A wire network of eight cells at flux 1/8 per square

· · 1 · ·
2 3 1 4 ·
5 3 1 1 6
· 7 7 8 ·

Equal digits mark the unit squares of one cell, and thin wires follow the cells' outlines. With f = 1/8 flux quanta per square, bound the lowest eigenvalue λ of (−i d/ds − a)², where a is the vector potential along a wire and junctions are Kirchhoff. In a superconductor, λ sets the Little–Parks shift of Tc.

Bounds are rounded outwards (lower ones down, upper ones up). Percentages come from the printed bounds.

From the picture's lower left corner, the junctions are at A(1, 3), B(2, 3), C(3, 3), D(0, 2), E(1, 2), F(4, 2), G(1, 1), H(2, 1), I(3, 1), J(4, 1), K(3, 0). A ring of length P whose flux is δ from an integer costs at least (2πδ/P)². Share out each wire's kinetic energy among rings:

cells enclosed | wires | P | flux | level | share | share×level ≥
2 | AD AE DE | 4 | 1/8 | π²/256 | 1/2 | 0.0192
3 | AB AE BH EG GH | 6 | 1/4 | π²/144 | 1/2 | 0.0342
4 | CF CF′ | 4 | 1/8 | π²/256 | 1/2 | 0.0192
5 | DE DG EG | 4 | 1/8 | π²/256 | 1/2 | 0.0192
6 | FJ FJ′ | 4 | 1/8 | π²/256 | 1/2 | 0.0192
7 | GH GK HI IK | 6 | 1/4 | π²/144 | 1/2 | 0.0342
8 | IJ IK JK | 4 | 1/8 | π²/256 | 1/2 | 0.0192
1, 6 | BC BH CF′ FJ′ HI IJ | 12 | 5/8 | π²/256 | 1/2 | 0.0192
1, 2, 3, 4, 5, 7, 8 | AB AD BC CF DG FJ GK JK | 16 | 3/2 | π²/256 | 1/2 | 0.0192

No wire's shares may exceed 1 in all, and each wire collects share×level from every ring through it. The phase θ is for later.

wire | cells beside it | ℓ | θ = 2πf∫x dy | share used | cost per probability
AB | 3 | 1 | 0 | 1 | 0.0342 + 0.0192 = 0.0534
AD | 2 | 2 | 0 | 1 | 0.0192 + 0.0192 = 0.0384
AE | 2, 3 | 1 | −π/4 | 1 | 0.0192 + 0.0342 = 0.0534
BC | 1 | 3 | −π/4 | 1 | 0.0192 + 0.0192 = 0.0384
BH | 1, 3 | 2 | −π | 1 | 0.0342 + 0.0192 = 0.0534
CF | 4 | 2 | −π | 1 | 0.0192 + 0.0192 = 0.0384
CF′ | 1, 4 | 2 | −3π/4 | 1 | 0.0192 + 0.0192 = 0.0384
DE | 2, 5 | 1 | 0 | 1 | 0.0192 + 0.0192 = 0.0384
DG | 5 | 2 | 0 | 1 | 0.0192 + 0.0192 = 0.0384
EG | 3, 5 | 1 | −π/4 | 1 | 0.0342 + 0.0192 = 0.0534
FJ | 1, 6 | 1 | −π | 1 | 0.0192 + 0.0192 = 0.0384
FJ′ | 6 | 3 | −5π/4 | 1 | 0.0192 + 0.0192 = 0.0384
GH | 3, 7 | 1 | 0 | 1 | 0.0342 + 0.0342 = 0.0684
GK | 7 | 3 | −π/4 | 1 | 0.0342 + 0.0192 = 0.0534
HI | 1, 7 | 1 | 0 | 1 | 0.0342 + 0.0192 = 0.0534
IJ | 1, 8 | 1 | 0 | 1 | 0.0192 + 0.0192 = 0.0384
IK | 7, 8 | 1 | −3π/4 | 1 | 0.0342 + 0.0192 = 0.0534
JK | 8 | 2 | −π | 1 | 0.0192 + 0.0192 = 0.0384

The cheapest wire bounds the whole, so λ ≥ 0.0384, set by AD, BC, CF, CF′, DE, DG, FJ, FJ′, IJ and JK. From above, London's trial state has constant modulus. If its phase winds (1, 0, 0, 0, 0, 0, 0, 0) times around the cells, its loop currents 2πj obey Kirchhoff's equations, with lengths as resistances and winding − flux as the source:

10j₁ − 2j₃ − 2j₄ − j₆ − j₇ − j₈ = 1 − 1/2
4j₂ − j₃ − j₅ = −1/8
−2j₁ − j₂ + 6j₃ − j₅ − j₇ = −1/4
−2j₁ + 4j₄ = −1/8
−j₂ − j₃ + 4j₅ = −1/8
−j₁ + 4j₆ = −1/8
−j₁ − j₃ + 6j₇ − j₈ = −1/4
−j₁ − j₇ + 4j₈ = −1/8

Thus j ≈ (0.020560, −0.063417, −0.065251, −0.020970, −0.063417, −0.026110, −0.055792, −0.040058), and Σj×(right side) ≈ 0.067287. Times 4π², over the total length 30, this gives λ ≤ 0.08855. The windings (0, 0, 1, 0, 0, 0, 0, 0) give the next-lowest value, 0.1766.

Solving on each wire gives an exact count. The levels below k² number Σ⌊kℓ/π⌋ plus the negative pivots of the Hermitian matrix with diagonal Σ cot kℓ and off-diagonals −Σexp(iθ)/sin kℓ.

Here every kℓ is below π, so only the pivots count.

k | pivots, A to K | count
0.2751 | 8.72, 4.54, 3.78, 6.22, 5.18, 4.35, 4.85, 5.29, 8.07, 2.76, 0.0049 | 0
0.2752 | 8.71, 4.54, 3.77, 6.22, 5.17, 4.34, 4.85, 5.28, 8.06, 2.76, −0.0014 | 1

The count gives 0.075680 ≤ λ ≤ 0.075736. The rings reach 51% of that upper bound, and London's exceeds it by 17%.

The three methods at this and other fields:

flux f | rings' bound, best shares | λ | London's bound | windings
1/16 | 0.0266 | 0.0494 to 0.0495 | 0.0539 | (0, 0, 0, 0, 0, 0, 0, 0)
1/8 | 0.0385 | 0.075680 to 0.075736 | 0.0886 | (1, 0, 0, 0, 0, 0, 0, 0)
3/16 | 0.0473 | 0.111 to 0.112 | 0.157 | (1, 0, 1, 0, 0, 0, 0, 0)
1/4 | 0.0649 | 0.157 to 0.158 | 0.204 | (1, 0, 1, 0, 0, 0, 1, 0)
3/8 | 0.0620 | 0.204 to 0.205 | 0.274 | (2, 0, 1, 0, 0, 0, 1, 0)
1/2 | 0.0766 | 0.182 to 0.183 | 0.383 | (2, 0, 1, 0, 1, 1, 1, 1)